Two qubits with Heisenberg exchange, and two modes with transverse coupling

With Pauli matrices X, Y, Z and untruncated oscillators a and b, in units of a's quantum,
H = 0.25Z₁ + 0.5Z₂ − 0.25(X₁X₂ + Y₁Y₂ + Z₁Z₂) + a†a + b†b + 0.5(X₁ − X₂)(a + a†) + 0.5X₁(b + b†).
Bound the ground energy E from below, by sums of squares and by constraints on the ground state's moments.

Bounds are rounded outwards (lower ones down, upper ones up). Gaps and percentages come from the printed numbers, unless stated otherwise.

H is real and commutes with Z₁Z₂(−1)^(a†a + b†b). A Ritz state with up to 12 quanta gives E ≤ −1.44824748, which is S ≈ 0.448 below the uncoupled level at −1.000. Dropping the squares A†A with A = 0.5(X₁ − X₂) + a and A†A with A = 0.5X₁ + b leaves −0.75 + 0.25Z₁ + 0.5Z₂ + 0.25(X₁X₂ − Y₁Y₂ − Z₁Z₂), so E ≥ −1.9014, a gap of 1.0 S.

Any other squares A†A may be dropped too, if what remains acts on the qubits alone. Letting A combine a, a†, b, b† and qubit operators of the same symmetry gives −1.5090, closing 87% of that gap. Further terms in A, the best pair first, with the runners-up in brackets:
Z₁a and Z₁a†: −1.4738, 94% closed (in their place, the pair with Z₁Z₂a would reach about −1.4796 and that with Z₁b −1.4865).
iY₁X₂a and iY₁X₂a†: −1.4614, 97% closed (in their place, the pair with Z₁b would reach about −1.4660 and that with Z₁Z₂b −1.4665).
Z₁b and Z₁b†: −1.4563, 98% closed (in their place, the pair with Z₁Z₂b would reach about −1.4583 and that with Z₁Z₂a −1.4598).
Z₁Z₂a and Z₁Z₂a†: −1.4548, 99% closed (in their place, the pair with iX₁Y₂a would reach about −1.4548 and that with Y₁Y₂a −1.4552).
iY₁X₂b and iY₁X₂b†: −1.4533, 99% closed (in their place, the pair with X₁X₂a would reach about −1.4538 and that with iX₁Y₂a −1.4542).

Pruned and rounded, such a certificate is H = R + Σ Qᵢⱼvᵢ†vⱼ, with Q positive semidefinite and given by its lower triangle:
v = (X₁, iY₁, X₂, iY₂, X₁Z₂, iZ₁Y₂, a, a†, b, b†),
Q = [0.529; −0.197, 0.128; −0.251, 0.116, 0.35; 0.137, −0.075, −0.232, 0.202; −0.004, −0.003, −0.06, 0.074, 0.04; −0.102, 0.065, 0.071, −0.049, −0.006, 0.036; 0.385, −0.099, −0.381, 0.111, −0.034, −0.055, 0.888; 0.115, −0.099, −0.119, 0.111, 0.034, −0.055, 0, 0.112; 0.439, −0.054, 0.028, 0.021, 0.001, −0.027, −0.045, 0, 0.971; 0.061, −0.054, −0.028, 0.021, −0.001, −0.027, 0, 0.045, 0, 0.029].
Expanding reproduces H's terms with oscillators, for example:
X₁a: 0.385 + 0.115 = 0.5
X₂a: −0.381 − 0.119 = −0.5
X₁b: 0.439 + 0.061 = 0.5
a†a: 0.888 + 0.112 = 1
b†b: 0.971 + 0.029 = 1
iY₁a: 0.099 − 0.099 = 0
iY₂a: −0.111 + 0.111 = 0
iY₁b: 0.054 − 0.054 = 0
X₂b: 0.028 − 0.028 = 0
iY₂b: −0.021 + 0.021 = 0
What remains is R = −1.426 − 0.046Z₁ + 0.044Z₂ + 0.104(X₁X₂ + Y₁Y₂) − 0.114Z₁Z₂, whose lowest eigenvalue gives E ≥ −1.542. This short version closes 79% of the first gap.

Allowing every A that is linear in the oscillators is the same as minimizing ⟨H⟩ over moments of degree 2 with all ⟨A†A⟩ ≥ 0, and gives −1.4495. An eigenstate also has ⟨[H, O]⟩ = 0, which that optimum violates. Of the most violated cases, these four gain most, with shares from unrounded bounds:
[H, X₁X₂b²] = −X₂b − 2X₁X₂b² + iX₁Y₂b² + 0.5iY₁X₂b² has the mean −0.054. Imposed alone, it closes 21% of what is left.
[H, X₁Z₂b] = −0.5Z₂ − 0.5i(Y₁b − Y₂b) − X₁Z₂b + 0.5iY₁Z₂b + i(X₁Y₂ab + X₁Y₂a†b) has the mean −0.014. Imposed alone, it closes 6.6% of what is left.
[H, X₂b] = −0.5X₁X₂ − X₂b + iY₂b + 0.5i(Y₁Z₂b − Z₁Y₂b) has the mean 0.012. Imposed alone, it closes 5.5% of what is left.
[H, Z₁X₂b] = −0.5iY₁X₂ + 0.5i(Y₁b − Y₂b) − Z₁X₂b + iZ₁Y₂b − i(Y₁X₂ab + Y₁X₂a†b + Y₁X₂b² + Y₁X₂b†b) has the mean 0.016. Imposed alone, it closes 4.9% of what is left.
A ground state has ⟨O†[H, O]⟩ ≥ 0 as well, since O cannot lower its energy. The cases that limit the fourth moments are
O = a²: ⟨X₁a†²a − X₂a†²a + 2a†²a²⟩ ≤ 0.
O = ab: ⟨0.5(X₁a†b†a + X₁a†b†b − X₂a†b†b) + 2a†b†ab⟩ ≤ 0.
O = b²: ⟨X₁b†²b + 2b†²b²⟩ ≤ 0.

In the table O runs over the products whose commutator fits the degree, and ⟨Oᵢ†[H, Oⱼ]⟩ is a positive matrix.
constraints | moments | lower bound | gap/S | time
degree 2: squares | 65 | −1.4495 | 0.0028 | 20 ms
and [H, O] | 65 | −1.44887 | 0.0014 | 20 ms
and O†[H, O] | 65 | −1.44887 | 0.0014 | 60 ms
degree 4: squares alone | 291 | −1.4495 | 0.0028 | 0.2 s
and O†[H, O] for O = a², ab, b² | 291 | −1.448281 | 7.5e-5 | 0.2 s
and [H, O] | 291 | −1.448265 | 3.9e-5 | 0.3 s
and O†[H, O] | 291 | −1.44824749* | 2.2e-8 | 1 s
*Proved, but the solver was too inaccurate to tell whether these constraints give more.
Squares of degree 4 alone gain nothing, as their quartic terms cannot cancel. The solver's residuals are bounded with the ground state's ‖aᵏψ‖ ≤ 1 and ‖bᵏψ‖ ≤ 0.5ᵏ, which follow from taking those powers for O. Maximizing ⟨H⟩ under the last row's constraints gives E ≤ −1.4482474 with no trial state.

With ⟨H⟩ held below the Ritz bound, the sixth row encloses these moments of the equal mixture of ground states:
moment | first row's optimum (uncertified) | proved
⟨Z₁⟩ | −0.603 | [−0.6054, −0.6051]
⟨Z₂⟩ | −0.802 | [−0.8018, −0.8016]
⟨X₁X₂⟩ | −0.466 | [−0.4669, −0.4667]
⟨Y₁Y₂⟩ | 0.157 | [0.1550, 0.1552]
⟨Z₁Z₂⟩ | 0.585 | [0.5870, 0.5873]
⟨X₁a⟩ | −0.528 | [−0.5272, −0.5269]
⟨X₂a⟩ | 0.447 | [0.4468, 0.4470]
⟨X₁b⟩ | −0.359 | [−0.3526, −0.3524]
⟨a²⟩ | 0.487 | [0.4869, 0.4871]